Is there a gap in a weighted Fredkin chain?

Each site of an infinite chain has the states |u⟩, |d⟩, and H = Σhᵢ, where hᵢ acts on 3 consecutive sites as P₁ + 2P₂ + P₃, with orthogonal projectors on
P₁: |udu⟩ − 3|uud⟩
P₂: |dud⟩ − 4|udd⟩
P₃: the span of |duu⟩, |ddu⟩
Bound Δ, the infimum of the positive spectrum over all finite defects and domain walls between zero-energy states.

All bounds are rounded outwards (lower ones down, upper ones up). The percentage width comes from the printed bounds, as does the percentage after “at least”, which is rounded down.

The moves conserve the count N(d). Up to period 3, the repeating patterns on which no term acts are u and d.

Upper bounds. H maps a finite defect in such patterns only to other shapes and positions of it, and any positive level among these is at least Δ (z is the Bloch phase per step, tried at ±1). A search of hundreds of defects for low levels gave these examples:
- …ddd u ddd… only hops, in steps of 1. On it 17H = 51 − 8z − 8z⁻¹. At z = 1 this is 35/17.
- …ddd uuu… cannot move. On it H = 2.
- …uuu d uuu… only hops, in steps of 1. On it 10H = 20 − 3z − 3z⁻¹. At z = 1 this is 7/5.

On 4 sites, h₁+h₂ splits the strings on which it acts into connected classes:
uuud uudu uduu: [[9,−3,0], [−3,10,−3], [0,−3,11]]/10, characteristic polynomial (x − 1)(100x² − 200x + 81), eigenvalues (10 − √19)/10, 1, (10 + √19)/10
uudd udud: [[473,−131], [−131,37]]/170, characteristic polynomial 85x² − 255x + 1, eigenvalues 0.00393, 3.00
uddu duud dudu: [[490,0,−80], [0,323,−51], [−80,−51,37]]/170, characteristic polynomial 170x³ − 850x² + 1055x − 87, eigenvalues 0.0887, 1.95, 2.97
uddd dudd ddud: [[32,−8,0], [−8,34,−8], [0,−8,19]]/17, characteristic polynomial 289x³ − 1445x² + 2214x − 1024, eigenvalues 0.873, 1.62, 2.51
duuu (and 1 more with this spectrum): 1
dduu: 2

On 5 sites, h₁+h₂+h₃ has these lowest classes:
uuuud uuudu uuduu uduuu: [[9,−3,0,0], [−3,10,−3,0], [0,−3,20,−3], [0,0,−3,11]]/10, characteristic polynomial (x − 1)(50x³ − 200x² + 236x − 81), eigenvalues 0.612, 1, 1.22, 2.17
uuudd uudud uuddu uduud ududu: [[473,−131,0,0,0], [−131,190,0,−51,0], [0,0,643,0,−131], [0,−51,0,340,−51], [0,0,−131,−51,54]]/170, eigenvalues 0.106, 0.759, 2.09, 3.10, …
uuddd ududd uddud duudd dudud: [[473,−131,0,0,0], [−131,357,−80,0,0], [0,−80,510,0,−80], [0,0,0,643,−131], [0,0,−80,−131,57]]/170, eigenvalues 0.0946, 1.50, 2.97, 3.47, …
udduu duuud duudu duduu: [[660,0,0,−80], [0,323,−51,0], [0,−51,340,−51], [−80,0,−51,207]]/170, characteristic polynomial 1700x⁴ − 15300x³ + 47627x² − 61155x + 27290, eigenvalues 1.04, 1.70, 2.30, 3.96
udddu duddu dduud ddudu: [[490,−80,0,0], [−80,510,0,−80], [0,0,493,−51], [0,−80,−51,207]]/170, eigenvalues 1.05, 2.52, 2.95, 3.48
udddd duddd ddudd dddud: [[32,−8,0,0], [−8,34,−8,0], [0,−8,51,−8], [0,0,−8,19]]/17, characteristic polynomial 289x⁴ − 2312x³ + 6485x² − 7538x + 3072, eigenvalues 0.989, 1.42, 2.29, 3.30
duuuu (and 1 more with this spectrum): 1

A short certificate, checked exactly, is M = −0.05{h₁,h₂} + 0.5{h₂,h₃} + 0.58{h₃,h₄} − 0.03{h₄,h₅} + 0.95{h₂,h₄} + 0.05{h₃,h₅} + 0.6{h₁,h₄} + 0.4{h₂,h₅} + {h₁,h₅} + ΣᵢΣ_P aᵢ(P) g(P) Pᵢ ≥ 0, where h = Σg(P) P:
projector | g | a₁, a₂, a₃, a₄, a₅ | g − Σa
P₁ | 1 | 0.1, 0.2, 0.2, 0.1, 0.13 | 0.27
P₂ | 2 | 0.4, 0.5, 0.25, 0.3, 0.28 | 0.27
P₃ | 1 | 0.01, 0.4, 0.2, 0.1, 0.02 | 0.27
The anticommutators have total weight 1 at each distance up to 4, as in H², and farther terms commute and have products ≥ 0. So the translates of M add up to at most H² − 0.27H, and Δ ≥ 0.27.

Lower bounds. Let εₘ be the least nonzero level of m consecutive terms with open ends. Terms more than 2 apart commute, so their products are ≥ 0, and ‖h‖ ≤ 2. Squaring the block and adding its translates, as Knabe did, then gives Δ ≥ (mεₘ − 2² × 2)/(m − 2), which no length below makes positive. More flexibly, a semidefinite program makes Σᵢⱼhᵢhⱼ/(m − |i − j|) − γΣhᵢ/m + Y⊗1 − 1⊗Y ≥ 0 on the block, where Y acts on the excited states of m − 1 terms, within each class of strings that they connect. Over all translates Y cancels and only distant products are missing, so H² ≥ γH and Δ ≥ γ.
m | largest matrix | εₘ ≥ | in the class of | unknowns in Y | γ | seconds
3 | 5 | 0.0946 | uuddd | 24 | fails (≈ −0.36) | 0.03
4 | 9 | 0.1115 | uuuddd | 74 | 0.289 | 0.09
5 | 14 | 0.1834 | uuudddd | 230 | 0.393 | 0.2
6 | 28 | 0.2009 | uuuudddd | 762 | 0.468 | 0.6
7 | 48 | 0.2721 | uuuuddddd | 2576 | 0.573 | 4
8 | 90 | 0.2896 | uuuuuddddd | – | not run | 0.09
9 | 165 | 0.3608 | uuuuudddddd | – | not run | 0.2

What mattered at m = 6. Each version of that inequality is limited by a worst block state (uncertified), whose products at distance 0, 1, … add up to about the best γ, in units of its energy. With Y = 0 it has 6, 13, 34, 27, 18, 2% of its energy on successive terms, whereas Y forces equal shares.
version | % of its energy in the leading parts of h | products by distance | γ
Y = 0 | P₃: 63, P₁: 26, P₂: 11 | 1.108, −0.378, −1.216, 0.458, 0.012, 0.002 | none
no products beyond distance 2 | P₃: 67, P₁: 23, P₂: 10 | 1.100, −0.509, −0.951 | none
full | P₃: 60, P₁: 26, P₂: 14 | 1.135, −0.462, −0.997, 0.640, 0.082, 0.071 | 0.468

So 0.573 ≤ Δ ≤ 7/5, a width of 59% of the upper bound. The level ε₉ ≤ 0.3609, with 10, 14, 11, 14, 11, 14, 14, 11, 1% of its energy on successive terms, lies at least 37% below Δ: the ends put it inside the bulk gap.